Casimir bounds for V₁₅ as a pair of 7-rings joined through a linking site

All 15 sites are V⁴⁺ (s = 1/2). H = Σ J Sᵢ·Sⱼ over 16 bonds (model values, cm⁻¹):
J = 120 on 1–2, 1–7, 4–5, 8–9, 8–14, 11–12
J = 60 on 2–3, 3–4, 5–6, 6–7, 9–10, 10–11, 12–13, 13–14
J = 40 on 1–15, 8–15
Bound E₀, the lowest of its 32,768 energies, by splitting H into solvable pieces.

Bounds are rounded outwards (lower ones down, upper ones up). Gaps, the slack and its shares come from the printed numbers.

If H is a sum of pieces, E₀ is at least the sum of their lowest eigenvalues. S(A) sums the spins on the sites A, so S(A)² = Σ s(s+1) + 2Σ Sᵢ·Sⱼ. Two such spins of sizes a and b, coupled to c (written a ⊗ b → c), have S(A)·S(B) = [c(c+1) − a(a+1) − b(b+1)]/2. Images are under the 8 symmetries generated by (9 14)(10 13)(11 12), (2 7)(3 6)(4 5) and (1 8)(2 9)(3 10)(4 11)(5 12)(6 13)(7 14).

Minimizing each bond, E₀ ≥ −6×120×(1/2)×(1/2 + 1) − 2×40×(1/2)×(1/2 + 1) − 8×60×(1/2)×(1/2 + 1) = −960. That would need S₁·S(2,7,15) = −3×0.75 = −2.25, below its minimum −1.25.

A star is a site with some of its neighbours. A linear program shares the couplings among stars:
  40 S₁·S(2,7,15) ≥ −40×(1/2)×(3/2 + 1) = −50; likewise S₈·S(9,14,15)
  20 S₁·S(2,7) ≥ −20×(1/2)×(1 + 1) = −20; likewise S₈·S(9,14)
  60 S₂·S(1,3) ≥ −60×(1/2)×(1 + 1) = −60; likewise S₇·S(1,6), S₉·S(8,10) and S₁₄·S(8,13)
  60 S₄·S(3,5) ≥ −60×(1/2)×(1 + 1) = −60; likewise S₅·S(4,6), S₁₁·S(10,12) and S₁₂·S(11,13)
Pairs in several pieces get their full J: 60 + 40 + 20 = 120 on 1–2; 2×60 = 120 on 4–5 (and pairs equivalent by symmetry). So E₀ ≥ −2×50 − 2×20 − 4×60 − 4×60 = −620.

Any state's mean energy bounds E₀ from above. A collinear state with 2, 4, 7, 9, 11, 14, 15 down frustrates 5–6, 12–13 and gives −6×30 − 6×15 − 2×10 + 2×15 = −260. In a coupled state Sᵢ acts as gᵢS(A) (projection theorem), with g = 1 at first. Joining A to B adds the energy K times the product S(A)·S(B), where K = Σ J gᵢgⱼ over the bonds between them:
  Align S(1,6) to 1: g = 1/2.
  Align S(8,10) to 1: g = 1/2.
  S(8,10) with S₉, 1 ⊗ 1/2 → 1/2: product (0.75 − 2 − 0.75)/2 = −1, K = 120×(1/2) + 60×(1/2) = 90, energy −90; g scales by (2 − 1)/0.75 = 4/3 and −1/3.
  S₄ with S₅, 1/2 ⊗ 1/2 → 0: product (0 − 0.75 − 0.75)/2 = −0.75, K = 120, energy −90.
  S(8,9,10) with S₁₃, 1/2 ⊗ 1/2 → 1: product (2 − 0.75 − 0.75)/2 = 0.25, K = 0, energy 0; g scales by 1/2 and 1/2.
  S(1,6) with S₇, 1 ⊗ 1/2 → 1/2: product (0.75 − 2 − 0.75)/2 = −1, K = 120×(1/2) + 60×(1/2) = 90, energy −90; g scales by (2 − 1)/0.75 = 4/3 and −1/3.
  S(8,9,10,13) with S₁₄, 1 ⊗ 1/2 → 1/2: product (0.75 − 2 − 0.75)/2 = −1, K = 120×(1/3) + 60×(1/2) = 70, energy −70; g scales by (2 − 1)/0.75 = 4/3 and −1/3.
  S₁₁ with S₁₂, 1/2 ⊗ 1/2 → 0: product (0 − 0.75 − 0.75)/2 = −0.75, K = 120, energy −90.
  S(1,6,7) with S₃, 1/2 ⊗ 1/2 → 1: product (2 − 0.75 − 0.75)/2 = 0.25, K = 0, energy 0; g scales by 1/2 and 1/2.
  S(1,3,6,7) with S₂, 1 ⊗ 1/2 → 1/2: product (0.75 − 2 − 0.75)/2 = −1, K = 120×(1/3) + 60×(1/2) = 70, energy −70; g scales by (2 − 1)/0.75 = 4/3 and −1/3.
  S(1,2,3,6,7) with S(8,9,10,13,14), 1/2 ⊗ 1/2 → 1: product (2 − 0.75 − 0.75)/2 = 0.25, K = 0, energy 0; g scales by 1/2 and 1/2.
  S(1,2,3,6…10,13,14) with S₁₅, 1 ⊗ 1/2 → 1/2: product (0.75 − 2 − 0.75)/2 = −1, K = 2×40×(2/9) = 160/9, energy −160/9.
So E₀ ≤ −4×90 − 2×70 − 160/9 = −4660/9, with S = 1/2 carried by S(1,2,3,6…10,13,14,15).

method | certified E₀ | relative gap to −545.12
16 bonds | ≥ −960.00 | 76%
+ 21 stars | ≥ −620.00 | 14%
+ mixtures of S(A)², S(B)², S(A)·S(B) on pairs, ≤ 6 connected sites, stars or bicliques (<0.1 s) | ≥ −620.00 | 14%
SDP, ⟨O†O⟩ ≥ 0 for O linear in the spins (26 moments, <0.1 s) | ≥ −881.01 | 62%
SDP, O quadratic (686 moments, 0.8 s) | ≥ −549.69 | 0.84%
collinear | ≤ −260.00 | 52%
coupled | ≤ −517.77 | 5.0%
matrix-product state (20 multiplets kept, S = 1/2, 0.6 s) | ≤ −545.12 | 0

Uncertified ⟨Sᵢ·Sⱼ⟩, averaged over images, in the matrix-product state (coupled state in brackets): −0.433 (−0.417) on 1–2, −0.268 (−0.222) on 1–15, −0.502 (−0.500) on 2–3, −0.099 (0.000) on 3–4, −0.716 (−0.750) on 4–5. The last split's slack, −545.12 + 620 = 74.88, divides among its pieces by how far their means in that state (from unrounded correlations) exceed their minima:
piece | mean | minimum | share with images
60 S₄·S(3,5) | −48.9 | −60 | 59%
60 S₂·S(1,3) | −56.1 | −60 | 21%
40 S₁·S(2,7,15) | −45.3 | −50 | 13%
20 S₁·S(2,7) | −17.3 | −20 | 7%